Bazley against Temple for (μ⁻, μ⁻, α)

With rounded mass ratios and Coulomb forces alone, (μ⁻, μ⁻, α) has masses 1, 1 and 35 and charges −1, −1 and 2. In the 3D continuum (ħ = 1),
H = p₁²/2 + p₂²/2 + p₃²/70 + 1/r₁₂ − 2/r₁₃ − 2/r₂₃.
E is the bottom of the spectrum at zero total momentum, with no exchange symmetry imposed.

Final and intermediate bounds are rounded outwards (lower ones down, upper ones up). Gaps come from the printed bounds.

1. Bazley's projection. Dropping p₃²/70 leaves the masses 1 and 1 around a fixed centre. Without 1/r₁₂ the ground state is exp(−2r₁₃ − 2r₂₃), at −2 − 2 = −4, and the next level is 3/2 higher. That alone gives E ≥ −4. The bare ground state has ⟨r₁₂⟩ = 35/(16·2) = 35/32, so by Cauchy–Schwarz 1/r₁₂ is at least 1/(35/32) times its projector. That lifts this one state and leaves the next level where it is.
E ≥ −4 + min(1/(35/32), 3/2) = −108/35 ≥ −3.086. It also shows that H's second level is at least −2.5.

2. Unscreened exponents. For ψ = exp(−1.94r₁₃ − 1.94r₂₃),
Hψ/ψ = −84681/21875 − 4/(875r₁₃) − 4/(875r₂₃) + 1/r₁₂ − (9409/87500)·cos θ, with θ the angle at 3.
1/r₁₃ has mean and standard deviation 1.94, and 1/r₂₃ has 1.94; cos θ has mean 0 and variance 1/3. These are independent.
⟨1/r₁₂⟩ = 5·1.94/8 = 1.2125
⟨1/r₁₂²⟩ = 2·1.94²/3 ≈ 2.50907, so Var(1/r₁₂) ≈ 1.0389
⟨1/(r₁₂r₁₃)⟩ = ⟨1/(r₁₂r₂₃)⟩ = 3·1.94²/4 = 2.8227, so each covariance is about 0.47045
⟨cos θ/r₁₂⟩ = 1.94/8 = 0.2425
H's mean is −84681/21875 − (4/875)·1.94 − (4/875)·1.94 + 1.2125, between −2.677 and −2.676, so E ≤ −2.676. Its variance, about ((4/875)·1.94)² + ((4/875)·1.94)² + (9409/87500)²/3 + 1.0389 − (8/875)·0.47045 − (8/875)·0.47045 − (9409/43750)·0.2425, is at most 0.9822.
Temple's inequality, mean − variance/(second level − mean), gives E ≥ −2.677 − 0.9822/(2.676 − 2.5) ≥ −8.258.

3. Screened exponents. For ψ = exp(−1.6r₁₃ − 1.6r₂₃),
Hψ/ψ = −2304/875 − 62/(175r₁₃) − 62/(175r₂₃) + 1/r₁₂ − (64/875)·cos θ.
1/r₁₃ has mean and standard deviation 1.6, and 1/r₂₃ has 1.6.
⟨1/r₁₂⟩ = 5·1.6/8 = 1
⟨1/r₁₂²⟩ = 2·1.6²/3 ≈ 1.70667, so Var(1/r₁₂) ≈ 0.70667
⟨1/(r₁₂r₁₃)⟩ = ⟨1/(r₁₂r₂₃)⟩ = 3·1.6²/4 = 1.92, so each covariance is about 0.32
⟨cos θ/r₁₂⟩ = 1.6/8 = 0.2
H's mean is −2304/875 − (62/175)·1.6 − (62/175)·1.6 + 1, between −2.767 and −2.766, so E ≤ −2.766. Its variance, about ((62/175)·1.6)² + ((62/175)·1.6)² + (64/875)²/3 + 0.70667 − (124/175)·0.32 − (124/175)·0.32 − (128/875)·0.2, is at most 0.8684.
Temple's inequality gives E ≥ −2.767 − 0.8684/(2.766 − 2.5) ≥ −6.032.

4. Retuned exponents, aimed at Temple's bound. For ψ = exp(−1.72r₁₃ − 1.72r₂₃),
Hψ/ψ = −66564/21875 − 202/(875r₁₃) − 202/(875r₂₃) + 1/r₁₂ − (1849/21875)·cos θ.
1/r₁₃ has mean and standard deviation 1.72, and 1/r₂₃ has 1.72.
⟨1/r₁₂⟩ = 5·1.72/8 = 1.075
⟨1/r₁₂²⟩ = 2·1.72²/3 ≈ 1.972267, so Var(1/r₁₂) ≈ 0.81664
⟨1/(r₁₂r₁₃)⟩ = ⟨1/(r₁₂r₂₃)⟩ = 3·1.72²/4 = 2.2188, so each covariance is about 0.3698
⟨cos θ/r₁₂⟩ = 1.72/8 = 0.215
H's mean is −66564/21875 − (202/875)·1.72 − (202/875)·1.72 + 1.075, between −2.763 and −2.762, so E ≤ −2.762. Its variance, about ((202/875)·1.72)² + ((202/875)·1.72)² + (1849/21875)²/3 + 0.81664 − (404/875)·0.3698 − (404/875)·0.3698 − (3698/21875)·0.215, is at most 0.7566.
Temple's inequality gives E ≥ −2.763 − 0.7566/(2.762 − 2.5) ≥ −5.651.

Result: −3.086 ≤ E ≤ −2.766. Relative to the trial state's total binding, 2.766, the gaps are 44.6% (no repulsion), 11.6% (Bazley), 199% (Temple, unscreened exponents), 118% (Temple, screened exponents) and 104% (Temple, retuned exponents). A large basis gives −2.819 (uncertified), 0.267 above the lower bound and 0.053 below the upper. By Eckart's inequality, the ground state's weight in exp(−1.6r₁₃ − 1.6r₂₃) is at least (2.766 − 2.5)/(3.086 − 2.5) ≥ 0.45.

Second case. With rounded mass ratios and Coulomb forces alone, (μ⁻, μ⁻, ³He) has masses 1, 1 and 27 and charges −1, −1 and 2. In the 3D continuum (ħ = 1),
H = p₁²/2 + p₂²/2 + p₃²/54 + 1/r₁₂ − 2/r₁₃ − 2/r₂₃.

1. Bazley's projection. Dropping p₃²/54 leaves the masses 1 and 1 around a fixed centre. Without 1/r₁₂ the ground state is exp(−2r₁₃ − 2r₂₃), at −2 − 2 = −4, and the next level is 3/2 higher. That alone gives E ≥ −4. The bare ground state has ⟨r₁₂⟩ = 35/(16·2) = 35/32, so by Cauchy–Schwarz 1/r₁₂ is at least 1/(35/32) times its projector.
E ≥ −4 + min(1/(35/32), 3/2) = −108/35 ≥ −3.086. It also shows that H's second level is at least −2.5.

2. Unscreened exponents. For ψ = exp(−1.93r₁₃ − 1.93r₂₃),
Hψ/ψ = −260743/67500 + 1/(675r₁₃) + 1/(675r₂₃) + 1/r₁₂ − (37249/270000)·cos θ, with θ the angle at 3.
1/r₁₃ has mean and standard deviation 1.93, and 1/r₂₃ has 1.93; cos θ has mean 0 and variance 1/3. These are independent.
⟨1/r₁₂⟩ = 5·1.93/8 = 1.20625
⟨1/r₁₂²⟩ = 2·1.93²/3 ≈ 2.483267, so Var(1/r₁₂) ≈ 1.0282
⟨1/(r₁₂r₁₃)⟩ = ⟨1/(r₁₂r₂₃)⟩ = 3·1.93²/4 = 2.793675, so each covariance is about 0.46561
⟨cos θ/r₁₂⟩ = 1.93/8 = 0.24125
H's mean is −260743/67500 + (1/675)·1.93 + (1/675)·1.93 + 1.20625, between −2.651 and −2.650, so E ≤ −2.650. Its variance, about ((1/675)·1.93)² + ((1/675)·1.93)² + (37249/270000)²/3 + 1.0282 + (2/675)·0.46561 + (2/675)·0.46561 − (37249/135000)·0.24125, is at most 0.9708.
Temple's inequality, mean − variance/(second level − mean), gives E ≥ −2.651 − 0.9708/(2.650 − 2.5) = −9.123.

3. Screened exponents. For ψ = exp(−1.6r₁₃ − 1.6r₂₃),
Hψ/ψ = −1792/675 − 46/(135r₁₃) − 46/(135r₂₃) + 1/r₁₂ − (64/675)·cos θ.
1/r₁₃ has mean and standard deviation 1.6, and 1/r₂₃ has 1.6.
⟨1/r₁₂⟩ = 5·1.6/8 = 1
⟨1/r₁₂²⟩ = 2·1.6²/3 ≈ 1.70667, so Var(1/r₁₂) ≈ 0.70667
⟨1/(r₁₂r₁₃)⟩ = ⟨1/(r₁₂r₂₃)⟩ = 3·1.6²/4 = 1.92, so each covariance is about 0.32
⟨cos θ/r₁₂⟩ = 1.6/8 = 0.2
H's mean is −1792/675 − (46/135)·1.6 − (46/135)·1.6 + 1, between −2.746 and −2.745, so E ≤ −2.745. Its variance, about ((46/135)·1.6)² + ((46/135)·1.6)² + (64/675)²/3 + 0.70667 − (92/135)·0.32 − (92/135)·0.32 − (128/675)·0.2, is at most 0.8301.
Temple's inequality gives E ≥ −2.746 − 0.8301/(2.745 − 2.5) ≥ −6.135.

4. Retuned exponents, aimed at Temple's bound. For ψ = exp(−1.7r₁₃ − 1.7r₂₃),
Hψ/ψ = −2023/675 − 32/(135r₁₃) − 32/(135r₂₃) + 1/r₁₂ − (289/2700)·cos θ.
1/r₁₃ has mean and standard deviation 1.7, and 1/r₂₃ has 1.7.
⟨1/r₁₂⟩ = 5·1.7/8 = 1.0625
⟨1/r₁₂²⟩ = 2·1.7²/3 ≈ 1.92667, so Var(1/r₁₂) ≈ 0.79776
⟨1/(r₁₂r₁₃)⟩ = ⟨1/(r₁₂r₂₃)⟩ = 3·1.7²/4 = 2.1675, so each covariance is about 0.36125
⟨cos θ/r₁₂⟩ = 1.7/8 = 0.2125
H's mean is −2023/675 − (32/135)·1.7 − (32/135)·1.7 + 1.0625, between −2.741 and −2.740, so E ≤ −2.740. Its variance, about ((32/135)·1.7)² + ((32/135)·1.7)² + (289/2700)²/3 + 0.79776 − (64/135)·0.36125 − (64/135)·0.36125 − (289/1350)·0.2125, is at most 0.7384.
Temple's inequality gives E ≥ −2.741 − 0.7384/(2.740 − 2.5) ≥ −5.818.

Result: −3.086 ≤ E ≤ −2.745. Relative to the trial state's total binding, 2.745, the gaps are 45.7% (no repulsion), 12.4% (Bazley), 232% (Temple, unscreened exponents), 123% (Temple, screened exponents) and 112% (Temple, retuned exponents). A large basis gives −2.795 (uncertified). By Eckart's inequality, the ground state's weight in exp(−1.6r₁₃ − 1.6r₂₃) is at least (2.745 − 2.5)/(3.086 − 2.5) ≥ 0.41.